Local energies of the spin-(1, 3/2) Ising bond-alternating chain with a field along x

Each cell n ∈ ℤ has spins aₙ and bₙ of lengths 1 and 3/2 (ħ = 1), and

H = Σₙ [−aᶻₙbᶻₙ + bᶻₙaᶻₙ₊₁ − aˣₙ − bˣₙ].

Bound the ground-state energy per cell, e, by Barta's inequality with Jastrow functions.

Bounds are rounded outwards (lower ones down, upper ones and ⟨H⟩ up), but a fraction's decimal after ≈ is rounded to the nearest. Gaps come from the printed bounds.

No off-diagonal element in the z basis is positive. The ground state is then nonnegative, so for any ψ > 0, e is an average of the local energy Hψ/ψ per cell over configurations, and at least its minimum. For spins of length s and z component m, put ψ = φ Π √binomial(2s, s + m). A step from m to m ± 1 then contributes s ∓ m in place of a square root. A pattern lists the sites in the order a₁, b₁, a₂, … and repeats. In patterns, +, 0 and − are m = 1, 0 and −1. Single and double arrows are m = ±½ and ±3/2.

For φ = 1 the local energy is −2.5 on +⇑ and −5.5 on +⇑−⇓, and a search of all patterns finds nothing lower than −5.5.

For φ = Πₙ u^((aᶻₙ)²) v^((bᶻₙ)²), lowering aᶻₙ multiplies φ by u^(−2aᶻₙ + 1); lowering bᶻₙ, by v^(−2bᶻₙ + 1) (with the values before the move).

pattern | local energy | at u = 2, v = 3/2
+⇑ | −u⁻¹ − 1.5v⁻² | −1.1667
+↑ | −1 − u⁻¹ − 0.5v² | −2.6250
0⇑ | −1.5v⁻² − u | −2.6667
0↑ | −1 − 0.5v² − u | −4.1250
+⇑−⇓ | −3 − u⁻¹ − 1.5v⁻² | −4.1667

Each piece of the local energy depends on at most two consecutive spins, so a configuration is a path through overlapping words, and the lowest is a cycle. The table shows a few, including the lowest from a search of them all, the pattern +⇑−⇓, so e ≥ −25/6 ≈ −4.1667.

For φ = Πₙ u^((aᶻₙ)²) v^(2 aᶻₙbᶻₙ) w^((bᶻₙ)²) t^(2 bᶻₙaᶻₙ₊₁), lowering aᶻₙ multiplies φ by u^(−2aᶻₙ + 1) v^(−2bᶻₙ) t^(−2bᶻₙ₋₁); lowering bᶻₙ, by v^(−2aᶻₙ) w^(−2bᶻₙ + 1) t^(−2aᶻₙ₊₁).

pattern | local energy | at u = 8/5, v = 6/5, w = 9/7, t = 5/6
+⇑ | −u⁻¹v⁻³t⁻³ − 1.5v⁻²w⁻²t⁻² | −1.5324
+↑ | −u⁻¹v⁻¹t⁻¹ − v⁻²t⁻² − 0.5v²w²t² | −2.4515
+↓ | −u⁻¹vt − 0.5v⁻²w²t⁻² − v²t² | −2.4515
+⇓ | −u⁻¹v³t³ − 1.5v²w⁻²t² | −1.5324
+⇑−⇓ | −3 − u⁻¹v⁻³t³ − 1.5v⁻²w⁻²t² | −3.64691
+↑−↓ | −1 − u⁻¹v⁻¹t − v⁻²t² − 0.5v²w²t⁻² | −3.6302
0⇑0⇓ | −1.5w⁻² − 0.5(uv⁻³t³ + uv³t⁻³) | −3.5641

With words of three spins, the search finds no cycle below the pattern +⇑−⇓, so e ≥ −3.6470.

A matrix-product state of bond dimension 8 gives e ≤ −3.5410. Each row below optimizes one factor for every product of z components of its type and of even degree. Distances count places in the order above. The factors printed above were simplified, so a row of the same type can do better. A gap is the distance to −3.5410 as a fraction of |e| ≈ 3.5410.

products | factors | e ≥ | gap | some lowest patterns | ⟨H⟩ in ψ | time
one site | 2 | −4.118 | 16% | 0↑, +⇑−⇓ | −1.908 | 0.01 s
pairs, distance ≤ 1 | 4 | −3.636 | 2.7% | +⇑−⇓, +↑−↓, 0⇑0⇓ | −3.159 | 0.01 s
pairs, distance ≤ 2 | 6 | −3.614 | 2.1% | +⇑−↓, +⇑−⇓, +↑−⇓ | −3.302 | 0.01 s
pairs, distance ≤ 3 | 8 | −3.610 | 1.9% | +⇑0⇓, +⇑−↓, +⇑−⇓ | not computed | 0.07 s
degree ≤ 4, distance ≤ 1 | 8 | −3.591 | 1.4% | +⇑−⇓, +↑−↓, +↓−↑ | −3.298 | 0.02 s
degree ≤ 4, distance ≤ 2 | 20 | −3.555 | 0.40% | +⇑−⇓, +↑−↓, +↑−⇓ | −3.436 | 0.2 s

So local energies and that state give −3.555 ≤ e ≤ −3.5410. The lower bound comes from the optimized factors of the row “degree ≤ 4, distance ≤ 2”, by a separate certificate that is not printed. For comparison, locally translation-invariant density matrices on four spins give e ≥ −3.5426 (0.2 s), a gap of 0.0016, which is 8.8 times narrower than the 0.0140 of local energies. Altogether, with those density matrices, −3.5426 ≤ e ≤ −3.5410.